Raising a lower bound a few Pauli strings at a time: one F–F σ bond and two lone pairs of F₂ at 1.40 Å

F₂, with its nuclei 1.40 Å apart along z. We keep 6 electrons in 4 atom-centred combinations of RHF/cc-pVTZ orbitals, and freeze the other 12. They are 1 = p(F1→F2), 2 = p(F2→F1), 3 = px(F2), 4 = py(F2).

With 3 up and 3 down electrons there are 16 determinants, which fit in 4 qubits. Qubits 1 and 2 say which orbital has no up electron, as 00, 10, 01 or 11 for orbitals 1 to 4, and qubits 3 and 4 say which has no down electron. In Pauli strings, with rounded coefficients in millihartree and without its constant or any very small terms, H is defined as the average of this sum and its image under the exchange of qubits 1 ↔ 3 and 2 ↔ 4:
−326 X1 − 115 Z1 − 113 Z2 − 326 X1Z2 − 115 Z1Z2 + 15 X1X3 + 78 Z1Z3 − 7 X1Z4 + 115 Z1Z4 + 15 X2X4 + 93 Z2Z4 − 16 X1Z2X3 − 7 X1Z2Z4 + 110 Z1Z2Z3 − 28 Z1X2X4 + 115 Z1Z2Z4 + 15 X1X2X3X4 + 28 Y1Y2X3X4 + 15 X1Z2X3Z4 + 15 Y1Y2Y3Y4 + 15 Z1X2Z3X4 + 78 Z1Z2Z3Z4

E₀ is the lowest eigenvalue of this H. Its energy is linear in the moments, the expectation values of Pauli strings. As H is real, we can take the state to be real, so that strings with an odd number of Y's have moment zero. We also average the state over the exchange, so that a string and its image have the same moment. Minimizing ⟨H⟩ over all values of the moments that meet a chosen set of necessary conditions is a semidefinite program, and gives a lower bound (the moment or sum-of-squares hierarchy, or bootstrap).

The conditions that we impose are:
- Box bounds: every moment is within ±1.
- The square O†O has ⟨O†O⟩ ≥ 0 for every real combination O of the operators in a chosen basis, so that their moment matrix ⟨A†B⟩ is positive semidefinite. The basis can hold 1 and any string on one or two qubits, times i if it has an odd number of Y's. Products follow from X² = Y² = Z² = 1, XY = iZ, YZ = iX and ZX = iY. A moment enters the program when it first appears in H or in a condition, so a larger basis can bring new unknowns. So we test a candidate on the known part of its matrix, leaving out the operators whose products with it are new moments.

This H is small enough to diagonalize, so we do that first. To make a trial state, we take the main kets of the exact lowest state, and optimize and round their amplitudes. This trial state, which we don't normalize, gives an upper bound. Its kets give the qubits in order, with Z = 1 on 0 and Z = −1 on 1.
ψ = 50|1000⟩ + 50|0010⟩ + 34|0000⟩ + 34|1010⟩ − 2|0101⟩ − 2|1111⟩
Its energy is U ≈ −724.264. By the gap we mean U minus the lower bound, and by a gain or loss a rise or fall of the lower bound. We also use E₀ to judge our progress and decide when to stop.

We start with these operators in the basis:
Basis: 1
The bound is then −1760.

At each step we look for single operators or small groups that would rule out the current minimizer, and shortlist them, mainly by cheap estimates that use ψ. We try each candidate by solving again, and keep the one that raises the bound most per operator. Those that we show or work through are picked afterwards: the winner, and a sample that favours large gains and violations. Choices are made before rounding, and ties or very near ties are broken arbitrarily. Gains, losses and computed bounds follow from the rounded gaps, so a very small gain or loss shows as zero. Moments, matrix entries, weights and other diagnostics are each rounded from unrounded values, so they can disagree in the last digits, or show as zero when small. Numbers are computed in floating point unless they are called proved. Proved bounds are rounded outwards, and the windows between them come from the printed numbers. By the minimizer we mean the optimal moments, taken near their analytic centre if they aren't unique.

The dual solution is a certificate: it writes ⟨H⟩ as the bound plus nonnegative terms, such as weighted squares. A term's slack is its value in ψ, so the slacks add up to the gap and show where the bound, or ψ, falls short. In a tight certificate, an operator's square can therefore have a large weight only if the operator nearly annihilates ψ. A certificate's split into squares isn't unique, so squares that we quote in different places can come from different splits. In tables, O combines the new operators, and perhaps some already in the basis, so that its square has a negative average at the minimizer.

Step 1. The gap is 1036. We try 23 candidates, and show 8.
Terms with most slack, taking at most one from each block: 93(1 + ⟨Z2Z4⟩) has 186; 115(1 − ⟨Z1⟩) has 115; 115(1 − ⟨Z1Z2⟩) has 115.
add | O | ⟨O†O⟩ | in ψ | gain
Z1, Z2, Z3Z4 | Z3Z4 + 0.6 Z1 + 0.6 Z2 − 1 | −3.4 | 1.1 | 311
Z1, Z3, Z1Z3 | Z1 + Z3 − Z1Z3 − 1 | −8.0 | 2.5 | 115
Z1, Z1Z3, X2X4 | Z1 − Z1Z3 − X2X4 − 1 | −8.0 | 3.1 | 134
Z1, Z2Z3, Z3Z4 | Z1 + Z2Z3 + Z3Z4 | −3.0 | 3.5 | 188
Z2, Z3, Z1Z2 | Z3 + 0.6 Z2 + 0.6 Z1Z2 − 1 | −3.4 | 1.1 | 311
Z3, Z4, Z1Z2 | Z1Z2 + 0.6 Z3 + 0.6 Z4 − 1 | −3.4 | 1.1 | 311
Z3, Z1Z2, Z1Z3 | Z3 + 0.6 Z1Z2 − 0.6 Z1Z3 − 1 | −3.4 | 1.8 | 188
Z3, Z1Z2, Z2Z3 | Z3 + 0.6 Z1Z2 − 0.6 Z2Z3 − 1 | −3.4 | 1.3 | 230
We keep Z1, Z2 and Z3Z4. The new certificate has Z1 in the square of Z3Z4 + 0.65 Z1 + 0.61 Z2 − 1.05, with weight 84.

Step 2. The gap is 725. We try 32 candidates, and show 11.
Terms with most slack: 93(1 + ⟨Z2Z4⟩) has 186; 115(1 + ⟨Z1Z4⟩) has 115; the square of Z3Z4 + 0.63 Z1 + 0.62 Z2 − 1.02 with weight 90 has 98.
(a) The minimizer has ⟨Z2Z4⟩ = −1 (1.00 in ψ), ⟨Z1Z3⟩ = −1 (−0.37 in ψ), ⟨Z1Z2Z3Z4⟩ = −1 (−0.37 in ψ) and ⟨X1⟩ = 1. For O = Z1Z3 + 0.9 Z2Z4 − 0.5 iY1Z3 + 0.9,
⟨O†O⟩ = 2.87 + 1.8⟨Z1Z2Z3Z4⟩ − ⟨X1⟩ + 1.8⟨Z1Z3⟩ + 1.62⟨Z2Z4⟩ = 2.87 − 1.80 − 1.00 − 1.80 − 1.62 = −3.35, against 2.2 in ψ.
Adding iY1Z3, Z1Z3 and Z2Z4 would bring in the new moment ⟨X1Z3⟩, and constrain ⟨Z2Z4⟩, ⟨Z1Z4⟩, ⟨Z1Z3⟩, ⟨Z1Z2Z3Z4⟩ and ⟨X1⟩, whose box-bound terms have slack 186 + 115 + 49 + 49 + 23 = 422. They gain 314, and separately they gain 0, 34 and 30.
(b) The minimizer has ⟨Z1⟩ = 0.90 (0.00 in ψ). For O = Z1 + Z3 − 1,
⟨O†O⟩ = 3 + 2⟨Z1Z3⟩ − 4⟨Z1⟩ = 3.00 − 2.00 − 3.60 = −2.60, against 2.3 in ψ.
Adding Z3 would constrain ⟨Z1Z4⟩ and ⟨Z1Z3⟩, whose box-bound terms have slack 115 + 49 = 164. It gains 35.
Gains from other candidates: iY1 → 63; iY3 → 95; X1Z2 → 22; X1X3 → 27; Z1Z3 → 34; Z1Z4 → 35; Z2Z3 → 31; Z2Z4 → 30; iY3Z4 → 95.
We keep iY1Z3, Z1Z3 and Z2Z4. To see why iY1Z3 and Z1Z3 go together, note that iY1Z3|0000⟩ = Z1Z3|1000⟩. These kets have amplitudes 34 and 50 in ψ, so they cancel in iY1Z3 − 0.68 Z1Z3. Its square averages to 0.20 in ψ, against 1.0 for iY1Z3 alone. The new certificate has iY1Z3 in the square of Z1Z3 − 0.91 iY1Z3 + 0.35 Z3Z4 + 0.28 Z2Z4 + …, with weight 180, and its cross terms with iY1Z3 supply all of the coefficient −326 of ⟨X1⟩ in ⟨H⟩.

Step 3. The gap is 411. We try 34 candidates, and show 9.
Terms with most slack: the square of Z1Z3 − 0.67 Z1 − 0.46 iY1Z3 + 0.51 + … with weight 95 has 108; 15(1 + ⟨X1X3⟩) has 30; 15(1 + ⟨X1Z2X3Z4⟩) has 30.
The off-diagonal moments that lower the minimizer's energy most, relative to ψ, are ⟨X1X3⟩ = −1 (1.00 in ψ; coefficient 15 in ⟨H⟩, counting every term with this moment), ⟨X1Z2X3Z4⟩ = −1 (1.00 in ψ; coefficient 15 in ⟨H⟩), ⟨Z1X2X4⟩ = 1 (0.00 in ψ; coefficient −28 in ⟨H⟩) and ⟨Y1Y2X3X4⟩ = −1 (0.00 in ψ; coefficient 28 in ⟨H⟩).
The minimizer has ⟨Z1X2X4⟩ = 1 (0.00 in ψ; coefficient −28 in ⟨H⟩), ⟨X2X4⟩ = −1 (−0.04 in ψ; coefficient 15 in ⟨H⟩) and ⟨Z1⟩ = 0.60 (0.00 in ψ). For O = X2X4 − 0.9 Z1 + 0.9,
⟨O†O⟩ = 2.62 − 1.8⟨Z1X2X4⟩ + 1.8⟨X2X4⟩ − 1.62⟨Z1⟩ = 2.62 − 1.80 − 1.80 − 0.97 = −1.95, against 2.6 in ψ.
Adding X2X4 would bring in the new moment ⟨Y2Y4⟩, and constrain ⟨Z1X2X4⟩, ⟨X2X4⟩ and ⟨Z1X2Z3X4⟩, whose box-bound terms have slack 28 + 14 + 14 = 56. It gains 53.
Other candidates:
add | O | ⟨O†O⟩ | in ψ | gain
X1 | X1 − 0.9 Z2Z4 − 0.9 | −2.0 | 0.90 | 120
iY3 | iY3 − 0.9 Z3Z4 − 0.7 Z1Z3 | −0.74 | 0.63 | 137
X1Z2 | X1Z2 − 0.9 Z2Z4 − 0.9 | −2.2 | 0.90 | 139
iY1Z2 | Z1 − 0.9 iY1Z2 − 0.7 iY1Z3 | −0.74 | 0.63 | 122
X1X3 | X1X3 + 0.9 Z2Z4 + 0.9 | −2.2 | 7.8 | 44
X1Z3 | X1Z3 + 0.9 iY1Z3 − 0.9 Z3Z4 − 0.7 Z1Z3 | −1.2 | 0.27 | 24
iZ1Y3 | iY1Z3 + iZ1Y3 − Z1Z3 | −2.6 | 1.3 | 68
X1Z4 | X1Z4 − 0.9 Z2Z4 − 0.9 | −2.2 | 0.90 | 102
We keep X1Z2. Note that X1Z2|0000⟩ = |1000⟩. These kets have amplitudes 34 and 50 in ψ, so they cancel in X1Z2 − 0.68. Its square averages to 0.20 in ψ, against 1.0 for X1Z2 alone. The new certificate has X1Z2 in the square of X1Z2 − 0.38 Z2 + 0.29 Z1 − 0.78 + …, with weight 209, and its cross terms with X1Z2 supply all of the coefficient −326 of ⟨X1Z2⟩ in ⟨H⟩.

Step 4. The gap is 272.1. We try 32 candidates, and show 8.
(a) The minimizer has ⟨Z1Z2Z4⟩ = −0.54 (0.00 in ψ), ⟨Z2⟩ = 0.60 and ⟨Z1Z2⟩ = 0.01. For O = Z1 − Z2 − Z1Z4 + Z2Z4,
⟨O†O⟩ = 4 − 4⟨Z1Z2⟩ − 4⟨Z2⟩ + 4⟨Z1Z2Z4⟩ = 4.00 − 0.04 − 2.40 − 2.16 = −0.60, against 0.009 in ψ.
Adding Z1Z4 would bring in the new moment ⟨Z1Z2X3⟩. It gains 58.2.
(b) The minimizer has ⟨X1X3⟩ = −1 (1.00 in ψ; coefficient 15 in ⟨H⟩) and ⟨X1Z2X3⟩ = 1. For O = X1X3 − 0.9 Z2 + 0.9,
⟨O†O⟩ = 2.62 − 1.8⟨X1Z2X3⟩ + 1.8⟨X1X3⟩ − 1.62⟨Z2⟩ = 2.62 − 1.80 − 1.80 − 0.97 = −1.95, against 1.0 in ψ.
Adding X1X3 would bring in the new moment ⟨Y1Y3⟩, and constrain ⟨X1X3⟩ and ⟨X1Z2X3Z4⟩, whose box-bound terms have slack 30 + 30 = 60. It gains 43.9.
Gains from other candidates: Y1Y3 → 20.9; X1Z4 and Z2X3 → 111.7; iY1Z4 → 18.6; iZ2Y3 → 6.2; X2X4 → 38.1; X3Z4 → 31.1.
We keep Z1Z4. Note that Z1Z4|1000⟩ = Z1|1000⟩. So this ket of ψ is annihilated by Z1Z4 − Z1. Its square averages to 0.004 in ψ, against 1.0 for Z1Z4 alone. The new certificate has Z1Z4 in the square of X1Z2 − 0.88 Z2 + 0.57 Z1 − 0.45 Z1Z4 + …, with weight 136.

Step 5. The gap is 213.9. We try 31 candidates, and show 10.
(a) The minimizer has ⟨X1X3⟩ = −1 (1.00 in ψ; coefficient 15 in ⟨H⟩), ⟨Z2⟩ = 0.64 and ⟨X1Z2X3⟩ = 1. For O = X1X3 − 0.9 Z2 + 0.9,
⟨O†O⟩ = 2.62 − 1.8⟨X1Z2X3⟩ + 1.8⟨X1X3⟩ − 1.62⟨Z2⟩ = 2.62 − 1.80 − 1.80 − 1.04 = −2.02, against 1.0 in ψ.
Adding X1X3 would bring in the new moment ⟨Y1Y3⟩, and constrain ⟨X1X3⟩ and ⟨X1Z2X3Z4⟩, whose box-bound terms have slack 30 + 30 = 60. It gains 45.7.
(b) The minimizer has ⟨Z1X2X4⟩ = 1 (0.00 in ψ; coefficient −28 in ⟨H⟩), ⟨X2X4⟩ = −1 (−0.04 in ψ; coefficient 15 in ⟨H⟩), ⟨Z1X2Z3X4⟩ = −1 (−0.04 in ψ; coefficient 15 in ⟨H⟩), ⟨Z1⟩ = 0.10 and ⟨Z1Z3⟩ = −0.15. For O = X2X4 − 0.6 Z1 + 0.6 Z1Z3 + 0.6,
⟨O†O⟩ = 2.08 − 1.2⟨Z1X2X4⟩ + 1.2⟨Z1X2Z3X4⟩ + 1.2⟨X2X4⟩ − 1.44⟨Z1⟩ + 0.72⟨Z1Z3⟩ = 2.08 − 1.20 − 1.20 − 1.20 − 0.14 − 0.11 = −1.77, against 1.7 in ψ.
Adding X2X4 would bring in the new moment ⟨Y2Y4⟩, and constrain ⟨Z1X2X4⟩, ⟨X2X4⟩ and ⟨Z1X2Z3X4⟩, whose box-bound terms have slack 28 + 14 + 14 = 56. It gains 50.1.
Gains from other candidates: X1, X3 and X1X3 → 92.0; Z3 → 8.9; Z1X3 → 2.2; X1Z4 → 34.1; X1Z4 and Z2X3 → 91.1; X1Z4 and X3Z4 → 88.5; iY1Z4 → 11.3; X3Z4 → 29.7.
We keep X2X4.

Step 6. The gap is 163.8. We try 30 candidates, and show 7.
Off the diagonal, the energy is lowered most by ⟨X1X3⟩ = −1 (1.00 in ψ; coefficient 15 in ⟨H⟩), ⟨X1Z2X3Z4⟩ = −1 (1.00 in ψ; coefficient 15 in ⟨H⟩), ⟨Y1Y2X3X4⟩ = −1 (0.00 in ψ; coefficient 28 in ⟨H⟩) and ⟨Z1X2X4⟩ = 0.61 (0.00 in ψ; coefficient −28 in ⟨H⟩).
add | O | ⟨O†O⟩ | in ψ | gain
iY1Z2 | iY1Z2 − Z1Z4 + 0.4 iY1Z3 | −0.24 | 0.30 | 3.1
X1X3 | X1X3 − 0.8 Z2 + 0.7 Z2Z4 + 0.7 | −3.3 | 2.6 | 48.6
Y1Y3 | Y1Y3 − Z1Z3 + 0.9 iY1Z3 | −2.0 | 1.5 | 26.2
X1Z4, Z2X3 | Z2X3 − 0.9 Z2 + 0.9 X1Z4 + 0.8 X1Z2 | −4.5 | 3.6 | 91.9
X1Z4, X3Z4 | Z2 − X1Z4 − X3Z4 | −3.0 | 1.3 | 88.7
iY1Z4 | Z1Z4 − 0.9 iY1Z3 + 0.9 Z1Z3 − 0.7 Z1 − 0.7 iY1Z4 + 0.5 Z2 | −0.36 | 0.23 | 7.4
X3Z4 | X3Z4 − 0.9 Z2 + 0.9 X1Z2 | −2.3 | 1.2 | 30.6
We keep X1X3. Note that X1X3|0010⟩ = Z2|1000⟩. These kets have amplitudes 50 and 50 in ψ, so they cancel in X1X3 − Z2. Its square averages to 0.004 in ψ, against 1.0 for X1X3 alone. The new certificate has X1X3 in the square of X1X3 − 0.91 Z2 + 0.85 X2X4 + 0.85 + …, with weight 8.8, and its cross terms with X1X3 supply all of the coefficient 15 of ⟨X1X3⟩ in ⟨H⟩.

Step 7. The gap is 115.2. We try 29 candidates, and show 10.
Off the diagonal, the energy is lowered most by ⟨Y1Y2X3X4⟩ = −1 (0.00 in ψ; coefficient 28 in ⟨H⟩), ⟨X1Z2X3Z4⟩ = −0.09 (1.00 in ψ; coefficient 15 in ⟨H⟩), ⟨Y1Y2Y3Y4⟩ = −1 (−0.04 in ψ; coefficient 15 in ⟨H⟩) and ⟨X1X3⟩ = 0.09 (1.00 in ψ; coefficient 15 in ⟨H⟩).
add | O | ⟨O†O⟩ | in ψ | gain
X3 | X3 − 0.7 Z2Z4 − 0.5 X1X3 − 0.6 | −1.2 | 0.90 | 24.5
Z4 | Z4 − X1Z2 + 0.9 Z2 − 0.6 Z2Z4 | −1.7 | 0.28 | 33.7
Z4, X3Z4 | Z2 + Z4 − X1Z2 − X3Z4 | −3.6 | 0.57 | 49.1
iY1X3 | X1Z2 − 0.4 Z2 − 0.4 iY1Z3 + 0.3 iY1X3 − 0.6 | −0.084 | 0.10 | 4.2
iY1X3, iY2X4 | iY2X4 + 0.9 X2X4 + 0.8 iY1X3 + 0.6 X1X3 | −0.90 | 1.0 | 22.0
Z1X3 | Z2 − 0.8 Z1X3 + 0.8 Z1Z4 − 0.7 X1Z2 − 0.5 Z2Z4 | −0.17 | 0.18 | 1.7
X1Z4 | Z2 − 0.8 X1Z4 − 0.7 X1Z2 | −0.76 | 0.46 | 54.5
Z2X3 | X1X3 − Z2X3 + 0.6 X2X4 + 0.6 Z2Z4 | −1.2 | 0.88 | 48.7
iX2Y4 | X2X4 + 0.8 X1X3 + 0.5 iX2Y4 − 0.3 Z1 | −0.22 | 0.92 | 3.7
X3Z4 | X3Z4 + 0.9 X1Z2 − 0.8 Z2 − 0.7 | −1.5 | 0.56 | 14.8
We keep X1Z4. Note that X1Z4|0000⟩ = |1000⟩. These kets have amplitudes 34 and 50 in ψ, so they cancel in X1Z4 − 0.68. Its square averages to 0.20 in ψ, against 1.0 for X1Z4 alone. The new certificate has X1Z4 in the square of X1Z4 + 0.68 X1Z2 − 0.58 Z2Z4 − 0.47 X1X3 − 0.62 + …, with weight 59, and its cross terms with X1Z4 supply −126 of the coefficient −326 of ⟨X1Z2⟩ in ⟨H⟩.

Step 8. The gap is 60.7. We try 28 candidates, and show 7.
Terms with most slack: 28(1 + ⟨Y1Y2X3X4⟩) has 28; 15(1 + ⟨Y1Y2Y3Y4⟩) has 14; the square of Z2Z4 − 0.66 Z2 + 0.64 Z1 − 0.6 Z1Z4 + … with weight 41 has 8.
Off the diagonal, the energy is lowered most by ⟨Y1Y2X3X4⟩ = −1 (0.00 in ψ; coefficient 28 in ⟨H⟩), ⟨Y1Y2Y3Y4⟩ = −1 (−0.04 in ψ; coefficient 15 in ⟨H⟩), ⟨Z1X2X4⟩ = 0.45 (0.00 in ψ; coefficient −28 in ⟨H⟩) and ⟨X1X3⟩ = 0.49 (1.00 in ψ; coefficient 15 in ⟨H⟩).
add | O | ⟨O†O⟩ | in ψ | gain
Z3 | Z2 + Z3 − Z2Z4 − Z3Z4 | −0.69 | 0.009 | 11.6
Z4 | Z2 + Z4 − Z2Z4 − 1 | −0.55 | 0.017 | 13.6
Z1Z2, iY1X3, iY2X4 | iY1X3 + 0.9 iY2X4 − 0.8 Z1Z2 | −1.3 | 0.85 | 43.7
iX1Y3, iX2Y4 | iX1Y3 + 0.9 iX2Y4 − 0.8 Z3Z4 | −1.3 | 0.85 | 33.5
iY1X3 | Z2 − 0.7 Z1Z4 + 0.5 iY1X3 − 0.4 X1X3 − 0.7 | −0.11 | 0.056 | 2.8
Z1X3 | Z1 − Z2 − Z1X3 + Z2Z4 + 0.6 Z3Z4 | −0.46 | 0.064 | 3.6
iY3Z4 | Z3Z4 − 0.8 Z2 + 0.8 Z2Z4 − 0.8 iY3Z4 + 0.4 Z1 | −0.18 | 0.022 | 2.4
We keep iX1Y3 and iX2Y4.

Step 9. The gap is 27.23. We try 26 candidates, and show 8.
Terms with most slack: 15(1 + ⟨Y1Y2Y3Y4⟩) has 14; the square of Z2 − 0.91 Z2Z4 − 0.78 X1Z2 + 0.63 iY1Z3 + … with weight 70 has 9.
Off the diagonal, the energy is lowered most by ⟨Y1Y2Y3Y4⟩ = −1 (−0.04 in ψ; coefficient 15 in ⟨H⟩), ⟨Y1Y2X3X4⟩ = −0.46 (0.00 in ψ; coefficient 28 in ⟨H⟩) and ⟨X1X3⟩ = 0.31 (1.00 in ψ; coefficient 15 in ⟨H⟩).
add | O | ⟨O†O⟩ | in ψ | gain
X3 | X3 + 0.8 Z2 − 0.8 X1X3 − 0.9 | −0.51 | 0.14 | 11.80
Z4 | Z2 + Z4 − Z2Z4 − 1 | −0.69 | 0.017 | 12.26
Z1Z2 | Z2Z4 + 0.7 Z1Z2 − 0.7 X1Z4 + 0.6 Z1Z3 − 0.5 Z1 + 0.3 Z3Z4 | −0.17 | 0.20 | 6.67
Y1Y3, iZ1Y3 | Y1Y3 + iY1Z3 + iZ1Y3 − Z1Z3 | −1.1 | 0.57 | 12.29
Y1Y3, iZ1Y3, Y2Y4 | Y1Y3 + 0.8 Y2Y4 + 0.6 iZ1Y3 | −0.55 | 0.83 | 26.93
Y1Y3, Y2Y4 | Y1Y3 + 0.8 Y2Y4 + 0.6 iY1Z3 | −0.55 | 0.83 | 23.88
iZ1Y3 | Z1Z3 − 0.6 iY1Z3 − 0.6 iZ1Y3 + 0.3 Z2Z4 + 0.2 | −0.15 | 0.094 | 7.10
iY1Z4 | Z1Z4 − 0.6 Z1 − 0.6 X1Z2 − 0.6 iY1Z4 + 0.7 | −0.13 | 0.15 | 9.82
We keep Z4. The new certificate has Z4 in the square of X1Z4 − 0.89 Z4 − 0.37 Z2Z4 + 0.4 + …, with weight 87, and its cross terms with Z4 supply −155 of the coefficient −326 of ⟨X1⟩ in ⟨H⟩.

Steps 10 to 12, showing only what we keep:
step | gap | add | O | ⟨O†O⟩ | in ψ | gain
10 | 14.97 | Y1Y3, Y2Y4 | Y2Y4 + 0.7 Y1Y3 − 0.7 iX2Y4 | −0.81 | 0.53 | 14.50
11 | 0.472 | X1 | Z4 + 0.9 X1 − 0.9 X1Z4 + 0.5 Z1 − 0.5 Z1Z4 − 1 | −0.0088 | 0.0090 | 0.341
12 | 0.131 | Z2X3 | Z1Z3 − 0.97 Z2X3 − 0.77 iY1Z3 + 0.76 Z2Z4 + 0.54 X1 + 0.1 X2X4 | −0.00070 | 0.00015 | 0.082

With 18 operators added, the bound is −724.313 and the gap is 0.049. We stop here, because little is left to gain in this way.

Putting every allowed operator into the basis would leave a gap of 0.004.

The sum-of-squares certificate for the conditions that we chose, rounded to rational numbers and verified in exact arithmetic, proves E₀ ≥ −724.314. These are some of its main squares:
weight | operator | slack
94 | Z1Z3 − 0.68 X1Z4 − 0.61 iY1Z3 − 0.51 X1Z2 + … | 0.020
68 | Z2Z4 + 0.7 Z1 − 0.69 Z1Z4 − 0.54 X1Z4 + … | 0.011
27 | X1Z2 − 0.89 Z2X3 + 0.81 X1X3 − 0.96 + … | 0.013
19 | iX2Y4 − 0.65 Y2Y4 − 0.41 Y1Y3 + 0.38 X2X4 + … | 0.005
7.9 | iY1Z3 + 0.97 Y1Y3 + 0.52 Y2Y4 + 0.45 X2X4 + … | 0.001

With the trial state, we have proved −724.314 ≤ E₀ ≤ −724.264, a window of 0.050. Our earlier diagonalization gave E₀ ≈ −724.269, so the lower bound is off by 0.045 and the upper by 0.005.